10 + 12 unequal charges on the sphere S² with the Coulomb repulsion 1/r

22 classical particles lie on the unit sphere in ℝ³: 10 of kind A with charge q = 1 and 12 of kind B with charge q = 2. A pair at chord distance r has the energy qq′ times 1/r. Enclose the lowest total energy E₀.

Bounds are rounded outwards (lower ones down, upper ones up). Unless stated otherwise, gaps come from the printed bounds.

With t = x·y = 1 − r²/2, two unit charges have f(t) = 1/(2 − 2t)^(1/2). The zonal polynomials of S² are P₁ = t, P₂ = (3t² − 1)/2, P₃ = (5t³ − 3t)/2, P₄ = (35t⁴ − 30t² + 3)/8, … By the addition theorem, Σ_ij z_i z_j P_k(t_ij) ≥ 0 for any weights z.

First take z = q. Then any h = Σ c_k P_k ≤ f with c₁, c₂, … ≥ 0 gives E₀ ≥ [1156c₀ − 58h(1)]/2, as Σq = 34 and Σq² = 58. That is the Delsarte–Yudin problem for M = 578/29 ≈ 19.931 equal particles. If their low multipoles vanished, a particle's partners would have Σ t^j = M⟨t^j⟩ − 1, with the uniform average ⟨t^j⟩, that is −1, 5.6437, −1, 2.9862, −1, 1.8473, … The best h of degree m touches f at the nodes t of their Gauss or Radau rule, with weights w, and proves 29 Σ w f. The table uses the unrounded t and w.
m | t (w) | f(t) | lower bound
1 | −0.053 (18.93) | 0.6891 | 378.3
2 | −1 (4.69), 0.259 (14.24) | 0.5000, 0.8214 | 407.2
3 | −0.606 (9.29), 0.481 (9.64) | 0.5579, 0.9813 | 424.6
4 | −1 (2.03), −0.348 (9.42), 0.575 (7.48) | 0.5000, 0.6091, 1.085 | 431.24
5 | −0.801 (4.9), −0.108 (8.05), 0.635 (5.98) | 0.5269, 0.6718, 1.170 | 434.53
6 | −1 (0.99), −0.656 (5.41), −0.002 (7.09), 0.654 (5.44) | 0.5000, 0.5495, 0.7065, 1.202 | 435.34

A single h touches f at the same t for all pairs, whatever their charges. Instead give pairs of the kinds a and b their own h_ab = c_ab + Σ G_k[a, b] P_k ≤ f. If the matrices G_k are positive semidefinite, each multipole term T_k = ½ Σ_ij q_i q_j G_k[a_i, a_j] P_k(t_ij) is nonnegative, and E is a constant plus Σ_pairs qq′(f − h_ab) + Σ T_k. A certificate of degree 4, checked in interval arithmetic, is
h_AA = 0.85199 + 0.6108 P₁ + 0.3897 P₂ + 0.2263 P₃ + 0.0954 P₄
h_AB = 0.84829 + 0.584 P₁ + 0.3545 P₂ + 0.1866 P₃ + 0.0678 P₄
h_BB = 0.84223 + 0.5584 P₁ + 0.3225 P₂ + 0.1546 P₃ + 0.0482 P₄
The G_k pass an exact positivity test, with determinants 1.5×10⁻⁵, 8.0×10⁻⁶, 0.00017, 1.4×10⁻⁶. The constant is qq′c_ab for each pair, less ½q² Σ_k G_k[a, a] for each particle:
E₀ ≥ 45 × 0.85199 + 240 × 0.84829 + 264 × 0.84223 − 5 × 1.3222 − 24 × 1.0837 = 431.65807.

Semidefinite programs give the best certificates. The middle columns are the dual optimum's nearest shell with at least 0.05 partners, as t (partners), and are uncertified.
degree | A around A | A around B | B around B | lower bound | seconds
1 | −0.009 (9) | −0.04 (10) | −0.072 (11) | 378.3 | 0.07
2 | 0.32 (7.43) | 0.277 (7.22) | 0.231 (8.45) | 407.3 | 0.1
4 | 0.662 (4.77) | 0.6 (3.27) | 0.532 (4.85) | 431.67 | 0.2
6 | 0.775 (2.54) | 0.688 (2.53) | 0.589 (3.69) | 436.270 | 0.3
8 | 0.789 (0.99) | 0.7 (3.24) | 0.585 (3.05) | 436.532 | 0.4
13 | 0.782 (0.61) | 0.701 (3.47) | 0.602 (2.55) | 436.637 | 0.7
22 | 0.781 (0.62) | 0.701 (3.46) | 0.602 (2.55) | 436.638 | 1.1

The best of 800 numerical descents (point group C2) has its nearest pairs in these ranges (up to four in a row).
pairs | t (partners) | energy of all such pairs
A around A | 0.79 to 0.77 (1.6), 0.35 to 0.29 (1.2), 0.22 to 0.18 (1), −0.02 to −0.06 (1.2) | 36.493
A around B | 0.72 to 0.66 (2.83), 0.25 (0.17), 0.18 to 0.13 (1.83), 0.04 to 5×10⁻⁵ (0.33) | 198.234
B around B | 0.64 to 0.58 (2.83), 0.5 (0.17), 0.13 to −0.03 (2.83), −0.1 to −0.14 (0.67) | 202.020
So 436.638 ≤ E₀ ≤ 436.747. Relative to the correlation energy (the 112.3 saved over random positions), the gap is 1.3% with a single h of degree 6, and with matrices 52% at degree 1, 26% at 2, 4.5% at 4, 0.42% at 6, 0.19% at 8, 0.098% at 13 and 0.097% at 22.

From unrounded values, the last gap comes from f − h on BB pairs (21%), f − h on AB pairs (13%), T₉ (11%), T₃ (9%) and other terms, each no larger (46% in all). In the degree-22 certificate, the top eigenvectors of G₁, G₂, …, times the charges, weight a B 1.86, 1.73, 1.55, 1.33, 1.06, 0.71, 0.25 times as much as an A, against the charge ratio 2.